4 + 4 unequal charges on the sphere S² with the Gaussian core exp(−3r²)

8 classical particles lie on the unit sphere in ℝ³: 4 of kind A with charge q = 1 and 4 of kind B with charge q = 10. A pair at chord distance r has the energy qq′ times exp(−3r²). Enclose the lowest total energy E₀.

Bounds are rounded outwards (lower ones down, upper ones up). Unless stated otherwise, gaps come from the printed bounds.

With t = x·y = 1 − r²/2, two unit charges have f(t) = exp(6t − 6). The zonal polynomials of S² are P₁ = t, P₂ = (3t² − 1)/2, P₃ = (5t³ − 3t)/2, P₄ = (35t⁴ − 30t² + 3)/8, … By the addition theorem, Σ_ij z_i z_j P_k(t_ij) ≥ 0 for any weights z.

First take z = q. Then any h = Σ c_k P_k ≤ f with c₁, c₂, … ≥ 0 gives E₀ ≥ [1936c₀ − 404h(1)]/2, as Σq = 44 and Σq² = 404. That is the Delsarte–Yudin problem for M = 484/101 ≈ 4.792 equal particles. If their low multipoles vanished, a particle's partners would have Σ t^j = M⟨t^j⟩ − 1, with the uniform average ⟨t^j⟩, that is −1, 0.5974, −1, … The best h of degree m touches f at the nodes t of their Gauss or Radau rule, with weights w, and proves 202 Σ w f. The table uses the unrounded t and w.
m | t (w) | f(t) | lower bound
1 | −0.264 (3.79) | 0.0005094 | 0.39
2 | −1 (0.53), −0.144 (3.26) | 6.144×10⁻⁶, 0.001043 | 0.68

A single h touches f at the same t for all pairs, whatever their charges. Instead give pairs of the kinds a and b their own h_ab = c_ab + Σ G_k[a, b] P_k ≤ f. If the matrices G_k are positive semidefinite, each multipole term T_k = ½ Σ_ij q_i q_j G_k[a_i, a_j] P_k(t_ij) is nonnegative, and E is a constant plus Σ_pairs qq′(f − h_ab) + Σ T_k. A certificate of degree 3, checked in interval arithmetic, is
h_AA = 0.038233 + 0.1493 P₁ + 0.16794 P₂ + 0.1241 P₃
h_AB = 0.018079 + 0.04064 P₁ + 0.03344 P₂ + 0.01175 P₃
h_BB = 0.005524 + 0.01107 P₁ + 0.00666 P₂ + 0.00112 P₃
The G_k pass an exact positivity test, with determinants 1.1×10⁻⁶, 2.5×10⁻⁷, 9.3×10⁻⁷. The constant is qq′c_ab for each pair, less ½q² Σ_k G_k[a, a] for each particle:
E₀ ≥ 6 × 0.038233 + 160 × 0.018079 + 600 × 0.005524 − 2 × 0.44134 − 200 × 0.01885 = 1.783758.

Semidefinite programs give the best certificates. The middle columns are the dual optimum's nearest shell with at least 0.05 partners, as t (partners), and are uncertified.
degree | A around A | A around B | B around B | lower bound | seconds
1 | 0.091 (3) | −0.1 (4) | −0.291 (3) | 0.50 | 0.09
2 | 0.426 (3) | 0.138 (2.82) | −0.152 (2.69) | 1.366 | 0.1
3 | 0.629 (1.78) | 0.181 (2.77) | −0.125 (2.5) | 1.786 | 0.2
4 | 0.616 (1.91) | 0.192 (2.61) | −0.121 (2.54) | 1.811 | 0.2
7 | 0.622 (1.91) | 0.207 (2.39) | −0.098 (2.49) | 1.9037 | 0.3
14 | 0.622 (1.88) | 0.208 (2.41) | −0.099 (2.48) | 1.9043 | 0.7

The best of 800 numerical descents (point group D2d) has its nearest pairs in these ranges (up to four in a row).
pairs | t (partners) | energy of all such pairs
A around A | 0.57 (1), −0.79 (2) | 0.15476
A around B | 0.23 to 0.21 (3), −0.68 (1) | 1.15577
B around B | −0.07 (2), −0.86 (1) | 0.66167
So 1.9043 ≤ E₀ ≤ 1.9722. Relative to the upper bound, the gap is 66% with a single h of degree 2, and with matrices 75% at degree 1, 31% at 2, 9.4% at 3, 8.2% at 4, 3.5% at 7 and 3.4% at 14.

From unrounded values, the last gap comes from T₄ (27%), f − h on BB pairs (26%), T₂ (18%), f − h on AA pairs (13%) and other terms, each no larger (16% in all). In the degree-14 certificate, the top eigenvectors of G₁, G₂, …, times the charges, weight a B 2.58, 1.94, 0.86, −0.29, −1.08 times as much as an A, against the charge ratio 10.